Three spinless fermions on a ring with a sideways force

Three spinless fermions (ħ = m = 1) move in the continuum on a ring of circumference 4, with −2 ≤ x ≤ 2, in the potential v(x) = −2 cos(πx/2). They have the softened dipolar repulsion w(r) = 1/(r² + 1)^(3/2) along the chord r = (4/π)|sin(πΔx/4)|. E is the lowest level without flux. What does a flux Φ of half a quantum do?

Bounds, including those on w and one-particle levels, are rounded outwards (lower ones down, upper ones up). Gaps come from the printed numbers.

The lowest one-particle levels are:
Φ | orbital | free wavenumber | energy to first order in v | certified at least
0 | 1 | 0 | 0 + 0 | −0.980
0 | 2, 3 | ±(1/2)π | 1.234 + 0 ± 0 | 0.974, 1.926
0 | 4, 5 | ±π | 4.935 + 0 ± 0 | 5.031, 5.059
½ | 1, 2 | ±(1/4)π | 0.308 + 0 ± 1.000 | −0.968, 0.770
½ | 3, 4 | ±(3/4)π | 2.776 + 0 ± 0 | 2.849, 3.109
Dropping w gives E ≥ −0.980 + 0.974 + 1.926 = 1.920, and w ≥ w(4/π) ≥ 0.235 for each of three pairs raises that to 2.625.

A preliminary trial state gives E ≤ 3.08. Bazley's inequality w ≥ P[P(w + c)⁻¹P]⁻¹P − c holds for any projection P and shift c > 0. If P keeps the orbital products with energy under the cutoff 3.08 + 3c, all others stay at or above 3.08, and a finite matrix gives the bound. Projected singly, the pairs in the orbitals (1,2,3), even or odd under exchange, would trade means for harmonic means:
pair | number | ⟨w⟩ | 1/⟨1/(w + 0.5)⟩ − 0.5
(1,2) odd | 1 | 0.556 − 0.139 ≈ 0.417 | 0.389
(1,3) odd | 1 | 0.407 − 0.053 ≈ 0.354 | 0.334
(2,3) odd | 1 | 0.464 − 0.072 ≈ 0.392 | 0.364
First order is about 1.920 + 0.417 + 0.354 + 0.392 ≈ 3.083. The cutoff 4.58 keeps one state and gives 3.016. The best trial state's main configurations in the first eight orbitals have these uncertified weights.
orbitals | energy | in that matrix's lowest state | in the best trial state
(1,2,3) | −0.980 + 0.974 + 1.926 = 1.920 | 1.0000 | 0.9986
(1,2,5) | −0.980 + 0.974 + 5.059 = 5.053 | left out | 0.0006
(1,3,4) | −0.980 + 1.926 + 5.031 = 5.977 | left out | 0.0004
(1,4,5) | −0.980 + 5.031 + 5.059 = 9.110 | left out | 0.0003
all others | – | under 0.0005 | 0.0001

Rayleigh–Ritz gives upper bounds, and gaps are relative to w's effect, 1.16.
c | cutoff | states | lower | upper | gap | time
0.5 | 4.58 | 1 | 3.016 | 3.087 | 6.1% | 20 ms
0.7 | 5.18 | 3 | 3.037 | 3.085 | 4.1% | 20 ms
3 | 12.08 | 12 | 3.0772 | 3.0793 | 0.18% | 20 ms
7 | 24.08 | 42 | 3.07882 | 3.07897 | 0.013% | 30 ms
15 | 48.08 | 128 | 3.0789223 | 3.0789254 | 0.00027% | 40 ms
At the fixed cutoff 24.08, c = 0.35 gives 3.077818, c = 3.5 gives 3.078708, c = 7 gives 3.078826 and c = 7.7 gives only the omitted states' 24.08 − 3 × 7.7 = 0.98. Altogether 3.0789223 ≤ E ≤ 3.0789254.

The same method encloses the other state.
state | bound without w | main orbitals and weight | lower | upper | minus E
lowest level at Φ = ½ | 2.651 | (1,2,3), over 99% | 3.8389122 | 3.8389162 | [0.7599868, 0.7599939]
The flux raises the ground state by between 0.7599868 and 0.7599939.

Other repulsions give:
w | ground state at Φ = 0 | at Φ = ½ | shift
0.1/(r² + 1)^(3/2) | [2.03821, 2.03822] | [2.77197, 2.77198] | [0.73375, 0.73377]
0.25/(r² + 1)^(3/2) | [2.21245, 2.21246] | [2.95090, 2.95091] | [0.73844, 0.73846]
0.5/(r² + 1)^(3/2) | [2.50214, 2.50215] | [3.24811, 3.24812] | [0.74596, 0.74598]
1.5/(r² + 1)^(3/2) | [3.65245, 3.65246] | [4.42519, 4.42520] | [0.77273, 0.77275]